Temple–Kato bounds from the top down for a quartic single well

A particle on the line has H = −d²/dx² + V with V = x⁴/2 + x³/10 (ħ²/2m = 1). E₀ < E₁ < … are its levels. Starting from a crude lower bound on E₂, enclose E₁ and then E₀.

Bounds are rounded outwards (lower ones down, upper ones up). Gaps and percentages come from the rounded numbers as printed.

The harmonic potential V₀ = 25x²/16 + 5x/32 has levels eₙ = (5/4)(2n + 1) − 1/256. Since
  V − V₀ + 7/5 = x⁴/2 + x³/10 − 25x²/16 − 5x/32 + 7/5 = (1/2)(x² + x/10 − 8/5)² + (13/400)(x + 3/52)² + 399/3328 ≥ 0
min–max gives E₂ ≥ 1599/256 − 7/5 = 6203/1280 > 19/4.

Write η for a state's mean energy and σ² for its variance. For χ = xφ with φ = e^(−3x²/4), (H − 3)χ = (x⁵/2 + x⁴/10 − 9x³/4 + 3x/2)φ. Averaging over the normalized φ², x is Gaussian with mean 0 and variance 1/3, so ⟨x²⟩ = 1/3, ⟨x⁴⟩ = 1/3, ⟨x⁵⟩ = 0, ⟨x⁶⟩ = 5/9, ⟨x⁷⟩ = 0, ⟨x⁸⟩ = 35/27, ⟨x⁹⟩ = 0 and ⟨x¹⁰⟩ = 35/9. Then
  ‖χ‖² = ⟨x²⟩ = 1/3
  (χ, (H − 3)χ) = ⟨x⁶/2 + x⁵/10 − 9x⁴/4 + 3x²/2⟩ = 5/18 − 3/4 + 1/2 = 1/36
  ‖(H − 3)χ‖² = ⟨x¹⁰/4 + x⁹/10 − 56x⁸/25 − 9x⁷/20 + 105x⁶/16 + 3x⁵/10 − 27x⁴/4 + 9x²/4⟩ = 35/36 − 392/135 + 175/48 − 9/4 + 3/4 = 463/2160
so η₁ = 3 + (1/36)/(1/3) = 37/12 and σ₁² = (463/2160)/(1/3) − (1/12)² = 229/360. As (H − E₁)(H − 19/4) ≥ 0, E₁ ≥ 37/12 − (229/360)/(19/4 − 37/12) = 1621/600 > 2.701.

Now E₁ ≥ 8/3 serves in Temple's inequality for the lowest level. For ψ = φ = e^(−5x²/8), (H − 1)ψ = (x⁴/2 + x³/10 − 25x²/16 + 1/4)φ. Averaging over the normalized φ², x is Gaussian with mean 0 and variance 2/5, so ⟨x²⟩ = 2/5, ⟨x³⟩ = 0, ⟨x⁴⟩ = 12/25, ⟨x⁵⟩ = 0, ⟨x⁶⟩ = 24/25, ⟨x⁷⟩ = 0 and ⟨x⁸⟩ = 336/125. Then
  (ψ, (H − 1)ψ) = ⟨x⁴/2 + x³/10 − 25x²/16 + 1/4⟩ = 6/25 − 5/8 + 1/4 = −27/200
  ‖(H − 1)ψ‖² = ⟨x⁸/4 + x⁷/10 − 621x⁶/400 − 5x⁵/16 + 689x⁴/256 + x³/20 − 25x²/32 + 1/16⟩ = 84/125 − 1863/1250 + 2067/1600 − 5/16 + 1/16 = 8939/40000
so η = 1 − 27/200 = 173/200 and σ² = 8939/40000 − (27/200)² = 821/4000. Thus E₀ ≥ 173/200 − (821/4000)/(8/3 − 173/200) > 0.751.

Since E₀ ≤ 173/200, also (H − 173/200)(H − E₁) ≥ 0, and χ gives Kato's E₁ ≤ 37/12 + (229/360)/(37/12 − 173/200) = 53827/15972 < 3.371.

So 0.751 ≤ E₀ ≤ 0.865, a gap of 14% of the zero-point energy (0.838). Numerically (uncertified) E₀ ≈ 0.8382. On the same scale the lower bound misses it by 10%, and the upper by 3.2%. The interval 2.701 ≤ E₁ ≤ 3.371, around the numerical 3.0073, is 31% of the numerical spacing.